Sobolev's inequality for an ellipsoidal well

A particle in three dimensions has H = −∇² − λv (ħ²/2m = 1), with v = e^(−s)/s and s² = 3x² − xy + y² + yz + 4z². Enclose the coupling λ* above which it binds.

Bounds are rounded outwards (lower ones down, upper ones up). Their gap and ratio come from the rounded numbers as printed.

Sobolev's inequality ∫|∇ψ|² ≥ 3(π/2)^(4/3)‖ψ‖₆² and Hölder's exclude binding while λ(∫v^(3/2))^(2/3) ≤ 3(π/2)^(4/3). The form s² has the matrix [[3, −1/2, 0], [−1/2, 1, 1/2], [0, 1/2, 4]], with determinant 41/4 and trace 8. As ∫s²v^(3/2) ds = √6·√π/9, ∫v^(3/2) = 4π·(√6·√π/9)/√(41/4) = 8√246·π^(3/2)/369, and λ* ≥ 3(1107π/2048)^(1/3) > 3.57.

For a trial function f(s), cut off far out, |∇s|² averages to a third of the trace. Here f = (1 − e^(−3s/2))/s has ∫s²f′² ds = 3/4 and ∫s²vf² ds = ln(25/16), so λ* ≤ (8/3)·(3/4)/(ln(25/16)) = 2/ln(25/16) < 4.49.

So 3.57 ≤ λ* ≤ 4.49, a gap of 20% of the upper bound. The bounds' ratio is 1.26, of which a factor 1.23 is the arithmetic over the geometric mean of the matrix's eigenvalues.